Ground state of 8 particles with the inverse-cube repulsion 1/r³ on a prolate spheroid

8 identical classical particles lie on the spheroid ρ² + (z/3)² = 1 (ρ is the distance from the z axis). Each of the 28 pairs adds v = 1/r³, with r the straight-line distance. Enclose the lowest energy E₀ over all configurations.

Bounds, including the cost of any other n, are rounded outwards (lower ones down, upper ones up). Gaps come from the printed bounds.

The tangent in r² at r = 4.54 gives v ≥ 0.026716 − 0.0007777r² (rounded outwards). All points lie in a ball of squared radius 9, so Σ_pairs r² ≤ 576, and E₀ ≥ 0.30. A regular 8-gon at ρ = 1 has the distances 0.765, 1.414, 1.848, 2. Unrounded, they give v = 2.23, 0.354, 0.159, 0.125, so E₀ ≤ 22.5.

The best of 600 numerical descents (point group D2h), with its particles grouped by place on the meridian, and with distances and energies from the unrounded positions:
particles | ρ | z | azimuths φ (°) | nearest r | Σv within
1 | 0 | 3 | – | 1.794 | 0
2 | 0.878 | 1.435 | 0 180 | 1.756 | 0.18458
2 | 1 | 0 | 90 270 | 1.957 | 0.12500
2 | 0.878 | −1.435 | 0 180 | 1.756 | 0.18458
1 | 0 | −3 | – | 1.794 | 0
Pairs between rows add 0.34610 (1 with 2), 0.06325 (1 with 3), 0.02164 (1 with 4), 0.00463 (1 with 5), 0.53353 (2 with 3), 0.13709 (2 with 4), 0.02164 (2 with 5), 0.53353 (3 with 4), 0.06325 (3 with 5), 0.34610 (4 with 5). The total, verified and rounded up, gives E₀ ≤ 2.5650.

Let K(x, x′) = Σ_m K_m(s, s′) cos m(φ − φ′), s being the place on the meridian. If each K_m is a positive semidefinite form in a few functions of s, then Σ_ij K, with i = j included, is a sum of squares. Subtracting it and sharing the one-body terms among the pairs gives E₀ ≥ 28 min [v − 2K(x, x′) + W(x) + W(x′)] with W = −K(x, x)/7. With functions adapted to the trial configuration above, a semidefinite program picks K at sampled positions, and the minimum is then bounded rigorously on small cells that cover all positions. Its dual, the relaxed optimum, is a pair distribution that no configuration need have. The table gives its (uncertified) particle count and mean z in zones cut midway between the rows above. Gaps are relative to 8a|v′(a)| = 4.26, with a = 1.78 the median nearest distance.
functions for m = 0, 1, … | relaxed optimum | lower bound | gap | seconds
4 1 | 1.97 at 2.98, 1.5 at 0.95, 1.03 at ≈0, 1.51 at −0.98, 1.99 at −2.98 | 1.47 | 26% | 6.0
6 3 | 1.33 at 2.94, 2.49 at 0.97, 0.36 at 0.01, 2.53 at −0.99, 1.29 at −2.96 | 2.383 | 4.3% | 5.7
8 5 3 | 0.99 at 2.99, 1.92 at 1.45, 2.17 at ≈0, 1.93 at −1.45, 0.99 at −2.99 | 2.5602 | 0.11% | 12
10 8 6 3 1 | 1 at 3, 2 at 1.43, 2 at ≈0, 2 at −1.43, 1 at −3 | 2.5633 | 0.040% | 6.0

Most of the best kernel's gap of 0.0017 is lost in passing from sampled positions to whole cells.

The number n of particles with |z| < 3 cos(7π/32) ≈ 2.319 is 6 in the trial and 6 in the best kernel's relaxed optimum. Once n is fixed, pairs with two, one or no particles there can have separate minima. For n = 6 a new kernel gives 15 × 0.0940166 + 12 × 0.0896586 + 1 × 0.0771862 ≥ 2.5633. One more kernel is made for n = 0 to 5 together and one for n = 7 to 8 together (21 s in all), and each n takes the best bound from any kernel, the earlier ones included:
n | E, at least
0 to 3 | 3.2615
4 | 2.9639
5 | 2.7011
6 | 2.5633
7 | 2.7211
8 | 2.9160
Every ground state thus has n = 6, and any other n costs at least 0.13 more. In all, 2.5633 ≤ E₀ ≤ 2.5650, a gap of 0.040% against the tangent's 53%.